Order of two Bloch levels at k = (0, 0, 1) in a body-centred tetragonal lattice with space group I4/mmm

A particle in the infinite continuum has H = −∇² + V, with

V = −1.5 C₁
C₁ = cos 2x cos y cos z + cos x cos 2y cos z

The coordinates are the phases bᵢ·r of the conventional cell's reciprocal basis, so ∇² = ∂x² + ∂y² + 0.75∂z², with energies in units of ħ²b₁²/2m. Reciprocal vectors G = (h, j, l) have integer entries with h + j + l even, and |G|² = h² + j² + 0.75l².

At Bloch vector k = (0, 0, 1), sector A is even under (x, y, z) → (−x, y, z), (−y, −x, z) and (x, y, −z). Sector B is even under (−x, y, z) and (y, x, z), and odd under (x, y, −z). Bound their lowest levels, E_A and E_B, and Δ = E_B − E_A.

Bounds are rounded outwards (lower ones down, upper ones up), and each term in a sum's upper bound is rounded up. Percentages and bounds on Δ come from the printed numbers.

Term by term, V ≥ v = −(1.5×2) = −3.

Sector A has symmetrized waves of kinetic energy 0.75, 1, 2.75, …, of which three are needed.

function | kinetic energy t | mean square
f₁ = cos z | 0.75 | 1/2
f₂ = cos 2x cos y + cos x cos 2y | 5 | 1/2
f₃ = cos 2x cos y cos 2z + cos x cos 2y cos 2z | 8 | 1/4

C₁f₁ = (1/2) f₂ + (1/2) f₃
Vf₁ = −0.75 f₂ − 0.75 f₃

So f₁ has energy θ = 0.75, and squared couplings (after normalization) w₂ = 0.75² = 0.5625 and w₃ = 0.75²/2 = 0.28125. W = V − v is nonnegative with mean 3 in f₁, so Cauchy–Schwarz gives W ≥ |Wf₁⟩⟨Wf₁|/⟨f₁, Wf₁⟩ (Aronszajn). This rank-one term lifts the lowest level of −∇² + v from −2.25 to at least E, for any E between that and the next level, −2, at which Σ w/(t + v − E) ≤ 3²/(E + 2.25) − 3. At E = −2.01 the left side is 0.5625/4.01 + 0.28125/7.01 ≤ 0.141 + 0.041 = 0.182 and the right is at least 34.5, so E_A ≥ −2.01. V averages 0 in f₂, so f₁ + u f₂ has energy (0.75 − 1.5 u + 5 u²)/(1 + u²), and u = 0.17 gives E_A ≤ 0.63.

Sector B starts at t = 0.75, 2.75, 4, …, of which two are needed.

function | t | mean square
g₁ = sin z | 0.75 | 1/2
g₂ = cos 2x cos y sin 2z + cos x cos 2y sin 2z | 8 | 1/4

C₁g₁ = (1/2) g₂
Vg₁ = −0.75 g₂

Here θ = 0.75, and w₂ = 0.75²/2 = 0.28125. Now W has mean 3, and E = −0.26 lies between −2.25 and −0.25. The sum is 0.28125/5.26 ≤ 0.054, against 3²/1.99 − 3 ≥ 1.522, so E_B ≥ −0.26. V averages 0 in g₂, so g₁ + u g₂ has energy (0.75 − 0.75 u + 4 u²)/(1 + 0.5 u²), and u = 0.1 gives E_B ≤ 0.72.

So far −0.89 ≤ Δ ≤ 2.73, which leaves the order open. Now let P project on a sector's n functions of least kinetic energy, listed above or not. Ritz's upper bound ignores the rest. Schur's lower bound keeps the couplings to them, but lowers V to −3 among them. Aronszajn's lowers W = V + 3 ≥ 0 to WP(PWP)⁻¹PW, and also bounds the second level, which Temple's inequality needs.

sector | n | Ritz (upper) | Schur | Aronszajn | Temple | (upper − best lower)/splitting | time
A | 1 | 0.75 | −2.01 | −2.01 | no bound | 1929% | 4 ms
A | 3 | 0.75 | 0.32 | 0.38 | no bound | 259% | 4 ms
A | 7 | 0.615 | 0.539 | 0.544 | −3.215 | 50% | 4 ms
A | 16 | 0.5690 | 0.5671 | 0.5672 | 0.4030 | 1.3% | 5 ms
A | 37 | 0.567473 | 0.567459 | 0.567459 | 0.565184 | 0.0098% | 7 ms
A | 84 | 0.56746065 | 0.56746063 | 0.56746063 | 0.56745799 | 1.4×10⁻⁵% | 15 ms
B | 1 | 0.75 | −0.26 | −0.26 | no bound | 706% | 4 ms
B | 3 | 0.750 | 0.684 | 0.686 | 0.463 | 45% | 4 ms
B | 8 | 0.71083 | 0.71047 | 0.71048 | 0.70871 | 0.24% | 4 ms
B | 19 | 0.710603 | 0.710542 | 0.710542 | 0.709966 | 0.043% | 5 ms
B | 42 | 0.71055000 | 0.71054991 | 0.71054991 | 0.71054849 | 6.3×10⁻⁵% | 7 ms

Hence 0.14308926 ≤ Δ ≤ 0.14308937, and A is lower. Among all the levels at this k (uncertified), E_A is band 1 and E_B is band 2.

First-order perturbation theory gives Δ = 0, missing the splitting. Second order gives 0.75 − 0.5625/4.25 − 0.28125/7.25 ≈ 0.57885 for A, which is provably too high, by about 8.0% of |Δ|. For B it gives 0.75 − 0.28125/7.25 ≈ 0.71121, which is provably too high, by about 0.46% of |Δ|.

Against E_B ≈ 0.7105499, at n = 8 the Ritz value, 0.7108267, is 0.0002768 too high and the Schur bound, 0.7104706, is 0.0000793 too low. The omitted part of the state has mean kinetic energy 14 and mean potential −0.3 (uncertified), where the bound assumes −3. Giving every omitted function the least of their kinetic energies, 10.75, makes the Schur bound 0.7102506, which multiplies its error by 3.8.